Consistent marginals for the spin-½ XYZ chain with a Dzyaloshinskii–Moriya term

Each site n ∈ ℤ has a spin Sₙ of length ½ (ħ = 1), and

H = Σₙ [−SˣₙSˣₙ₊₁ − 0.25 SʸₙSʸₙ₊₁ − 0.8 SᶻₙSᶻₙ₊₁ + 0.5 (SᶻₙSˣₙ₊₁ − SˣₙSᶻₙ₊₁)].

Bound the ground-state energy per site, e, by requiring a cluster's density matrix to look translation invariant.

Gaps and percentages come from the printed, rounded numbers, unless stated otherwise.

On S₁…S₅, sharing each term equally among its copies gives

K = −(1/4) (Sˣ₁Sˣ₂ + Sˣ₂Sˣ₃ + Sˣ₃Sˣ₄ + Sˣ₄Sˣ₅) − (1/16) (Sʸ₁Sʸ₂ + Sʸ₂Sʸ₃ + Sʸ₃Sʸ₄ + Sʸ₄Sʸ₅) − (1/5) (Sᶻ₁Sᶻ₂ + Sᶻ₂Sᶻ₃ + Sᶻ₃Sᶻ₄ + Sᶻ₄Sᶻ₅) + (1/8) (Sᶻ₁Sˣ₂ − Sˣ₁Sᶻ₂ + Sᶻ₂Sˣ₃ − Sˣ₂Sᶻ₃ + Sᶻ₃Sˣ₄ − Sˣ₃Sᶻ₄ + Sᶻ₄Sˣ₅ − Sˣ₄Sᶻ₅),

whose translates add up to H. The lowest of the 32 levels of K is −0.32470. So e ≥ −0.32470 (bounds are verified and rounded outwards). Averaged over translations, the true state has the same reduced density matrix (marginal) on S₁…S₄ and S₂…S₅, and minimizing ⟨K⟩ under that condition raises the bound to −0.31752. To see what matters, each row below requires one more operator to have the same mean on all its copies in the cluster. Each was picked for its gain and simplicity, from up to 13 tried at that step. Any last rows that gained almost nothing are left out.

operator | copies' means in the previous optimal density matrix | e ≥ | part of the full gain so far | lost if only this row is dropped (from unrounded values)
SʸₙSʸₙ₊₁ | −0.141, −0.071, −0.071, −0.141 | −0.31902 | 79% | 7%
SᶻₙSˣₙ₊₂ | −0.117, −0.093, −0.086 | −0.31854 | 86% | 10%
SˣₙSᶻₙ₊₂ | 0.094, 0.093, 0.109 | −0.31823 | 90% | 10%
SˣₙSˣₙ₊₁ | 0.160, 0.150, 0.150, 0.160 | −0.31770 | 97% | 7%

The multipliers of these conditions add terms that cancel between translates. Rounded, they give the certificate

K′ = −0.2 Sˣ₁Sˣ₂ − 0.3 Sˣ₂Sˣ₃ − 0.3 Sˣ₃Sˣ₄ − 0.2 Sˣ₄Sˣ₅ − 0.1 Sʸ₁Sʸ₂ − 0.025 Sʸ₂Sʸ₃ − 0.025 Sʸ₃Sʸ₄ − 0.1 Sʸ₄Sʸ₅ − 0.2 Sᶻ₁Sᶻ₂ − 0.2 Sᶻ₂Sᶻ₃ − 0.2 Sᶻ₃Sᶻ₄ − 0.2 Sᶻ₄Sᶻ₅ + 0.12 (Sᶻ₁Sˣ₂ − Sˣ₁Sᶻ₂) + 0.13 (Sᶻ₂Sˣ₃ − Sˣ₂Sᶻ₃) + 0.13 (Sᶻ₃Sˣ₄ − Sˣ₃Sᶻ₄) + 0.12 (Sᶻ₄Sˣ₅ − Sˣ₄Sᶻ₅) − 0.06 Sᶻ₁Sˣ₃ + 0.06 Sᶻ₂Sˣ₄ − 0.06 Sˣ₂Sᶻ₄ + 0.06 Sˣ₃Sᶻ₅.

The lowest of the 32 levels of K′ is −0.31776. So e ≥ −0.31776. The last row's −0.31770 uses the multipliers before rounding, and the full −0.31752 uses all the conditions, in separate certificates.

Matrix-product states of bond dimension χ give e ≤ −0.273 (χ = 2), −0.3021 (χ = 4), −0.3047 (χ = 8) and −0.3050 (χ = 16 to 32). The best product state found has −0.2591, so the correlation energy is about 0.0459. The table's three lower bounds impose no condition, equal means for the terms of H, and equal marginals. The gap from the third to −0.3050 is given relative to the correlation energy.

cluster | states | no condition | terms of H | marginals | gap | time
S₁S₂ | 4 | −0.453 | −0.453 | −0.453 | 322% | 0.3 s
S₁S₂S₃ | 8 | −0.33601 | −0.33601 | −0.335 | 65% | 0.01 s
S₁…S₄ | 16 | −0.349 | −0.335 | −0.335 | 65% | 0.01 s
S₁…S₅ | 32 | −0.32470 | −0.3181 | −0.31752 | 27% | 0.02 s
S₁…S₆ | 64 | −0.330 | −0.3176 | −0.31752 | 27% | 0.1 s
S₁…S₇ | 128 | −0.320 | −0.3123 | −0.3116 | 14% | 2 s

Hence −0.3116 ≤ e ≤ −0.3050. The lower bound comes from the marginals on S₁…S₇, by a separate certificate that is not printed. On S₁…S₇, operators outside H close 10% of the gap left at −0.3123.

uncertified mean | optimum on 5 spins | on 7 | trial state
SˣₙSˣₙ₊₁ | 0.150 | 0.149 | 0.150
SʸₙSʸₙ₊₁ | −0.098 | −0.093 | −0.087
SᶻₙSᶻₙ₊₁ | 0.137 | 0.136 | 0.128
SᶻₙSˣₙ₊₁ − SˣₙSᶻₙ₊₁ | −0.166 | −0.153 | −0.150
SᶻₙSˣₙ₊₂ | −0.105 | −0.097 | −0.093
SˣₙSᶻₙ₊₂ | 0.105 | 0.097 | 0.093

The optimum has entropy 1.00 bits on S₁…S₅ but 1.30 on S₁…S₄, a drop that no translation-invariant state can have. On S₁…S₇ the drop is 0.28 bits.

With coefficient g on O = SᶻₙSˣₙ₊₁ − SˣₙSᶻₙ₊₁, equal marginals within S₁…S₆ and freshly optimized trial states with χ ≤ 16 give:

g | e ≥ | e ≤ | product state | gap | ⟨O⟩ at the optimum | in the trial state
0.25 | −0.2854 | −0.2764 | −0.2500 | 34% | −0.088 | −0.072
0.5 | −0.31752 | −0.3050 | −0.2591 | 27% | −0.166 | −0.150
0.75 | −0.365 | −0.349 | −0.294 | 29% | −0.213 | −0.202
1 | −0.422 | −0.404 | −0.337 | 27% | −0.247 | −0.235
1.5 | −0.557 | −0.532 | −0.437 | 26% | −0.285 | −0.272